Three polarized electrons on a sphere around a monopole

Three polarized electrons move on a continuous sphere of radius R = 0.5 bohr, pierced evenly by ten flux quanta (all Landau levels, no Zeeman term). In units of R and ħ²/mR², and with kinetic momenta π, H = Σ½πᵢ² + ΣV over three pairs, with V = 0.5/r along the chord r. E is the lowest level with L = 3.

Bounds are rounded outwards (lower ones down, upper ones up). Gaps come from the printed numbers.

Shells l = 5, 6, 7, 8, … have energies 2.5, 8.5, 15.5, 23.5, … This symmetry first occurs in the configuration (5)³, and has 1, 4, 3, 3, 2, 7, 3, … multiplets at kinetic energies 7.5, 13.5, 19.5, 20.5, 25.5, 26.5, 28.5, … So r ≤ 2 gives E ≥ 7.5 + 3 × 0.25 = 8.25.

In Legendre polynomials 1/r = ΣPₖ and r = 4/3 − (4/5)P₁ − (4/21)P₂ − (4/45)P₃ − (4/77)P₄ − … By exchange symmetry and angular momentum J, that state and the first of some other symmetries have these numbers of pairs.
pair | J | ⟨1/r⟩ = ⟨P₀⟩ + ⟨P₁⟩ + … | ⟨r⟩ | L = 3 | L = 2 | L = 5 | L = 0
(5)², antisymmetric | 1 | 1 − 29/36 + 27/52 − 24/91 + 4/39 + … = 1265/2394 | 2750/1449 | 0 | 0 | 26/55 | 0
(5)², antisymmetric | 3 | 1 − 2/3 + 44/169 − 129/8281 − 23/507 + … ≈ 0.553339 | 1.82006 | 4/11 | 40/33 | 672/715 | 0
(5)², antisymmetric | 5 | 1 − 5/12 − 55/676 + 180/1183 − 20/507 + … ≈ 0.608769 | 1.67095 | 25/13 | 28/39 | 15/26 | 3
(5)², antisymmetric | 7 | 1 − 1/18 − 99/338 + 24/1183 + 32/507 + … ≈ 0.729462 | 1.42859 | 102/143 | 153/143 | 2/143 | 0
(5)², antisymmetric | 9 | 1 + 5/12 − 45/676 − 180/1183 − 12/169 + … ≈ 1.10801 | 1.03052 | 0 | 0 | 285/286 | 0
For L = 3, first order is 7.5 + 0.5 × (0.20121 + 1.17071 + 0.52032), so E ≤ 8.447. Bazley's V ≥ Π(ΠV⁻¹Π)⁻¹Π, with Π projecting on this configuration, puts 1/⟨r⟩ for ⟨1/r⟩, giving 7.5 + 0.5 × (0.19979 + 1.15089 + 0.49929) ≈ 8.425. The untouched levels start at 13.5, so E ≥ 8.424.

Projecting V + c on all products under a kinetic cut leaves the others above cut − 3c. For example 1/(V + 15.3) ≈ 0.0634 − 0.00180P₁ − 0.00167P₂ − 0.00155P₃ − … Against Rayleigh–Ritz there, relative to the Coulomb shift 0.946:
cut | multiplets | c | lower | upper | gap | time
20.5 | 8 | 4 | 8.44541 | 8.44562 | 0.022% | 70 ms
28.5 | 20 | 6.6 | 8.445534 | 8.445579 | 0.0048% | 0.21 s
40.5 | 42 | 10.6 | 8.445558 | 8.445572 | 0.0015% | 0.81 s
54.5 | 87 | 15.3 | 8.445565 | 8.445569 | 0.00042% | 25 s (with set-up for all rows)
At the last cut c = 0 would give 8.445510. Altogether 8.445565 ≤ E ≤ 8.445569. In the trial state's main configurations, the projected (and trial) state has weight 1.000 (1.000) in (5)³, and its pairs average P₁ ≈ −0.363 (−0.363), P₂ ≈ −0.091 (−0.091) and P₃ ≈ 0.102 (0.102).

The same method encloses those other symmetries' lowest levels.
symmetry | first in | first order | lowest level | against E
L = 2 | (5)³ | 7.5 + 0.5 × (0.67071 + 0.43706 + 0.78047) ≈ 8.444 | [8.44356, 8.44358] | 0.001985 to 0.002009 below
L = 5 | (5)³ | 7.5 + 0.5 × (0.24979 + 0.52006 + 0.35121 + 0.01020 + 1.10414) ≈ 8.618 | [8.61105, 8.61167] | 0.165481 to 0.166105 above
L = 0 | (5)³ | 7.5 + 0.5 × (1.82631) ≈ 8.4132 | [8.41302, 8.41303] | 0.032535 to 0.032549 below